Thermal correlation of the spin-½ Heisenberg antiferromagnet on the simple cubic lattice at T = 16

The infinite simple cubic lattice has a site at each integer (x,y,z). Bonds join sites that differ by (1,0,0), (0,1,0) or (0,0,1). Each site has Pauli matrices σ = (X, Y, Z), and H is the sum of σᵢ·σⱼ over bonds. Bound ⟨Z₁Z₂⟩, where spin 1 is on the site at (0,0,0) and spin 2 is on the site at (1,0,0), in any equilibrium state at temperature T = 16 that has all of H's symmetries.

Bounds are rounded outwards (lower ones down, upper ones up), unless marked "about". Gaps come from the printed numbers.

In equilibrium no local operator a can lower the free energy, which gives the energy–entropy balance ⟨a†[H,a]⟩/T ≥ ⟨a†a⟩ ln(⟨a†a⟩/⟨aa†⟩). The right side is convex, and so at least its tangent (1 + t)⟨a†a⟩ − c⟨aa†⟩ whenever c ≥ eᵗ.

Number the nearby sites 3 = (−1,0,0), 4 = (0,1,0), 5 = (0,−1,0), 6 = (0,0,1), 7 = (0,0,−1), 8 = (2,0,0), 9 = (1,1,0), 10 = (1,−1,0), 11 = (1,0,1), 12 = (1,0,−1). Then [H, Z₁] = −2iY₁X₂ − 2iY₁X₃ + 2iX₁Y₂ + 2iX₁Y₃ − 2iY₁X₄ − 2iY₁X₅ + 2iX₁Y₄ + 2iX₁Y₅ − 2iY₁X₆ − 2iY₁X₇ + 2iX₁Y₆ + 2iX₁Y₇, and so on. Symmetry, with complex conjugation, reduces the averages needed below to m₁ = ⟨Z₁Z₂⟩, m₂ = ⟨Z₂Z₃⟩ and m₃ = ⟨Z₂Z₄⟩. Each inequality is scaled to whole numbers.

For a lower bound:
a = X₂ − X₁ − iY₁Z₂ + iZ₁Y₂ has ⟨a†a⟩ = 4 − 12m₁, ⟨aa†⟩ = 4 + 4m₁ and ⟨a†[H,a]⟩ = 16 − 168m₁ + 24m₂ + 96m₃, and with t = 1, c = 11/4 gives 8 + 49m₁ + 3m₂ + 12m₃ ≥ 0.
The positive operator (1 − X₂X₄)(1 − Y₂Y₄) gives 1 − 3m₃ ≥ 0.
The positive operator (1 − X₂X₃)(1 − Y₂Y₃) gives 1 − 3m₂ ≥ 0.
Added with weights 1, 4, 1, these make 13 + 49m₁ ≥ 0. So m₁ ≥ −13/49, about −0.265.

For an upper bound:
a = X₁X₂ + Y₁Y₂ + Z₁Z₂ has ⟨a†a⟩ = 3 − 6m₁, ⟨aa†⟩ = 3 − 6m₁ and ⟨a†[H,a]⟩ = −120m₁ + 24m₂ + 96m₃, and with t = 0, c = 1 gives −5m₁ + m₂ + 4m₃ ≥ 0.
a = X₂ − X₁ + iY₁Z₂ − iZ₁Y₂ has ⟨a†a⟩ = 4 + 4m₁, ⟨aa†⟩ = 4 − 12m₁ and ⟨a†[H,a]⟩ = −16 − 136m₁ − 8m₂ − 32m₃, and with t = −1/8, c = 23/26 gives −25 − 588m₁ − 13m₂ − 52m₃ ≥ 0.
Added with weights 12, 1, these make −25 − 648m₁ − m₂ − 4m₃ ≥ 0. As no m exceeds 1 in size, m₁ ≤ −5/162, about −0.031.

Imposing this for every a on k connected sites, at 12 equally spaced t up to ±0.55, with stationarity and positive density matrices on k + 1 sites, is a semidefinite program. Gaps are relative to the size of a 14-site cluster's uncertified −0.066.
k | shapes of k sites | unknown averages | m₁ ≥ | m₁ ≤ | gap | time
1 | 1 | 1 | −1.000 | 0.001 | 1517% | 0.08 s
2 | 1 | 3 | −0.264 | −0.038 | 342% | 0.1 s
3 | 2 | 30 | −0.142 | −0.042 | 152% | 1 s

At k = 3, the range is [−0.556, 0.334] without the balance inequalities, [−0.523, −0.042] with only the negative t, [−0.142, −0.038] with only the positive t, and [−0.145, −0.042] with four t up to ±0.45. Leaving out stationarity changes neither end by as much as 0.001. At other temperatures, with the t spaced to suit, it is [−0.019, −0.014] at T = 64, [−0.045, −0.025] at T = 32, [−0.514, −0.061] at T = 8 and [−0.556, −0.077] at T = 4.